Do the charges −1, −1 and 1 bind at masses 1, 2/3 and ∞?

In the 3D continuum (ħ = 1), three particles with masses 1, 2/3 and ∞ and charges −1, −1 and 1 have
H = p₁²/2 + 3p₂²/4 + 1/r₁₂ − 1/r₁₃ − 1/r₂₃.
E is the bottom of the spectrum, with particle 3 fixed.

Final and intermediate bounds are rounded outwards (lower ones down, upper ones up), with their coefficients rounded in the safe direction. Percentages come from the printed numbers.

1. The threshold. The atom 13 has reduced mass 1 and energy −1/2 and the atom 23 has reduced mass 2/3 and energy −1/3, so binding means E < −1/2.

2. One exponential. Any state's mean energy bounds E from above. Put r₁₂ = x + y, r₁₃ = x + z, r₂₃ = y + z, with volume r₁₂r₁₃r₂₃ dx dy dz. For the weight exp(−αx − βy − γz), let Π = αβγ. In units of 1/Π³, the overlap (the integral of 1) is 2(α + β + γ)(αβ + αγ + βγ) − 4Π, and the integral of 1/r₁₂ is 2α²β² + (α + β + γ)Π. By parts, ψ = e^(−F) has ⟨p²⟩ = ⟨∇²F⟩/2. Between two exponentials with exponents a, b and a′, b′ at a particle, its p² gives (a + b)(a′ + b′) − (ab′ + a′b)(1 − cos θ), with θ the angle there, and the integral of 1 − cos θ₁ is 4α²(β + γ). Take ψ = exp(−13r₁₃/2 − r₂₃/2).
ψ² has (α, β, γ) = (13, 1, 14), Π = 182 and overlap 2·28·209 − 4·182 = 10976. 1/r₁₂ gives 2·13² + 5096 = 5434, 1/r₁₃ gives 2·182² + 5096 = 71344 and 1/r₂₃ gives 2·14² + 5096 = 5488.
Then p₁² gives (13/2)·71344 = 463736 and p₂² gives (1/2)·5488 = 2744. The kinetic energy is (1/2)·463736 + (3/4)·2744 = 233926 and the net attraction is −5434 + 71344 + 5488 = 71398.
Multiplying the exponents by λ gives ⟨H⟩ ≤ 21.3125λ² − 6.50491λ. At λ ≈ 0.1526, E ≤ −6.50491²/(4·21.3125) ≤ −0.49635. That is 0.73% above −1/2.

3. Two exponentials. Take ψ = φ + χ/3, with φ = exp(−13r₁₃ − r₂₃) and χ = exp(r₁₂ − 5r₁₃ − 10r₂₃).
φ² has (α, β, γ) = (26, 2, 28), Π = 1456 and overlap 2·56·836 − 4·1456 = 87808. 1/r₁₂ gives 2·52² + 81536 = 86944, 1/r₁₃ gives 2·728² + 81536 = 1141504 and 1/r₂₃ gives 2·56² + 81536 = 87808.
Then p₁² gives 13·1141504 = 14839552 and p₂² gives 87808. The kinetic energy is (1/2)·14839552 + (3/4)·87808 = 7485632 and the net attraction is −86944 + 1141504 + 87808 = 1142368.
φχ has (α, β, γ) = (17, 10, 29), Π = 4930 and overlap 2·56·953 − 4·4930 = 87016. 1/r₁₂ gives 2·170² + 276080 = 333880, 1/r₁₃ gives 2·493² + 276080 = 762178 and 1/r₂₃ gives 2·290² + 276080 = 444280. The three 1 − cos θ give 45084, 18400 and 90828.
Then p₁² gives 52·87016 + 13·45084 = 5110924 and p₂² gives 9·87016 + 18400 = 801544. The kinetic energy is (1/2)·5110924 + (3/4)·801544 = 3156620 and the net attraction is −333880 + 762178 + 444280 = 872578.
χ² has (α, β, γ) = (8, 18, 30), Π = 4320 and overlap 2·56·924 − 4·4320 = 86208. 1/r₁₂ gives 2·144² + 241920 = 283392, 1/r₁₃ gives 2·240² + 241920 = 357120 and 1/r₂₃ gives 2·540² + 241920 = 825120.
Then p₁² gives −283392 + 5·357120 = 1502208 and p₂² gives −283392 + 10·825120 = 7967808. The kinetic energy is (1/2)·1502208 + (3/4)·7967808 = 6726960 and the net attraction is −283392 + 357120 + 825120 = 898848.
Relative to φ², the other two have the weights (2/3)·(728/2465)³ ≈ 0.01717323 and (1/9)·(91/270)³ ≈ 0.004253930. The sums are about 89669.07 for the norm, 7568457 for the kinetic energy and 1161177 for the attraction.
Multiplying the exponents by λ gives ⟨H⟩ ≤ 84.4044λ² − 12.9495λ. At λ ≈ 0.07671, E ≤ −12.9495²/(4·84.4044) ≤ −0.49668.

4. Bazley's lower bound. Without 1/r₁₂ the ground state is exp(−r₁₃ − 2r₂₃/3), at −1/2 − 1/3 = −5/6, and the next level is 1/4 higher. The bare ground state has ⟨r₁₂⟩ = 3/2 + 3/(4/3) − (3·1² + 7·(2/3) + 3·(2/3)²)/(2·(5/3)³) = 2.778, so by Cauchy–Schwarz 1/r₁₂ is at least 1/2.778 times its projector. That lifts this one state and leaves the next level where it is.
E ≥ −5/6 + min(1/2.778, 1/4) = −7/12 ≥ −0.58334.

Result: −0.58334 ≤ E ≤ −1/2, the threshold itself. The trial states reach only −0.49668, so they fail to prove binding. Their failure doesn't prove its absence.

Second case. Three particles with masses 1, 2/3 and ∞ and charges −1, −1.2 and 1 have
H = p₁²/2 + 3p₂²/4 + 1.2/r₁₂ − 1/r₁₃ − 1.2/r₂₃.

1. The threshold. The atom 13 has reduced mass 1 and energy −1/2 and the atom 23 has reduced mass 2/3 and energy −0.48, so binding means E < −1/2.

2. One exponential. Take ψ = exp(−13r₁₃/2 − r₂₃/2).
ψ² has (α, β, γ) = (13, 1, 14), Π = 182 and overlap 2·28·209 − 4·182 = 10976. 1/r₁₂ gives 2·13² + 5096 = 5434, 1/r₁₃ gives 2·182² + 5096 = 71344 and 1/r₂₃ gives 2·14² + 5096 = 5488.
Then p₁² gives (13/2)·71344 = 463736 and p₂² gives (1/2)·5488 = 2744. The kinetic energy is (1/2)·463736 + (3/4)·2744 = 233926 and the net attraction is −1.2·5434 + 71344 + 1.2·5488 = 71408.8.
Multiplying the exponents by λ gives ⟨H⟩ ≤ 21.3125λ² − 6.50590λ. At λ ≈ 0.1526, E ≤ −6.50590²/(4·21.3125) ≤ −0.49650. That is 0.70% above −1/2.

3. Two exponentials. Take ψ = φ + 2χ/3, with φ = exp(3r₁₂ − 7r₁₃ − 8r₂₃) and χ = exp(−9r₁₃ − r₂₃).
φ² has (α, β, γ) = (8, 10, 30), Π = 2400 and overlap 2·48·620 − 4·2400 = 49920. 1/r₁₂ gives 2·80² + 115200 = 128000, 1/r₁₃ gives 2·240² + 115200 = 230400 and 1/r₂₃ gives 2·300² + 115200 = 295200.
Then p₁² gives −3·128000 + 7·230400 = 1228800 and p₂² gives −3·128000 + 8·295200 = 1977600. The kinetic energy is (1/2)·1228800 + (3/4)·1977600 = 2097600 and the net attraction is −1.2·128000 + 230400 + 1.2·295200 = 431040.
φχ has (α, β, γ) = (13, 6, 25), Π = 1950 and overlap 2·44·553 − 4·1950 = 40864. 1/r₁₂ gives 2·78² + 85800 = 97968, 1/r₁₃ gives 2·325² + 85800 = 297050 and 1/r₂₃ gives 2·150² + 85800 = 130800. The three 1 − cos θ give 20956, 5472 and 47500.
Then p₁² gives 36·40864 + 27·20956 = 2036916 and p₂² gives 5·40864 + 3·5472 = 220736. The kinetic energy is (1/2)·2036916 + (3/4)·220736 = 1184010 and the net attraction is −1.2·97968 + 297050 + 1.2·130800 = 336448.4.
χ² has (α, β, γ) = (18, 2, 20), Π = 720 and overlap 2·40·436 − 4·720 = 32000. 1/r₁₂ gives 2·36² + 28800 = 31392, 1/r₁₃ gives 2·360² + 28800 = 288000 and 1/r₂₃ gives 2·40² + 28800 = 32000.
Then p₁² gives 9·288000 = 2592000 and p₂² gives 32000. The kinetic energy is (1/2)·2592000 + (3/4)·32000 = 1320000 and the net attraction is −1.2·31392 + 288000 + 1.2·32000 = 288729.6.
Relative to φ², the other two have the weights (4/3)·(16/13)³ ≈ 2.4858140 and (4/9)·(10/3)³ ≈ 16.460905. The sums are about 678249.3 for the norm, 26769220 for the kinetic energy and 6020139 for the attraction.
Multiplying the exponents by λ gives ⟨H⟩ ≤ 39.4682λ² − 8.87599λ. At λ ≈ 0.1124, E ≤ −8.87599²/(4·39.4682) ≤ −0.49902.

4. Bazley's lower bound. Without 1.2/r₁₂ the ground state is exp(−r₁₃ − 0.8r₂₃), at −1/2 − 0.48 = −0.98, and the next level is 0.36 higher. The bare ground state has ⟨r₁₂⟩ = 3/2 + 3/1.6 − (3·1² + 7·0.8 + 3·0.8²)/(2·1.8³) ≤ 2.474, so by Cauchy–Schwarz 1.2/r₁₂ is at least 1.2/2.474 times its projector.
E ≥ −0.98 + min(1.2/2.474, 0.36) = −0.62.

Result: −0.62 ≤ E ≤ −1/2, the threshold itself. The trial states reach only −0.49902, so they fail to prove binding. A large basis reaches −0.50132 (uncertified).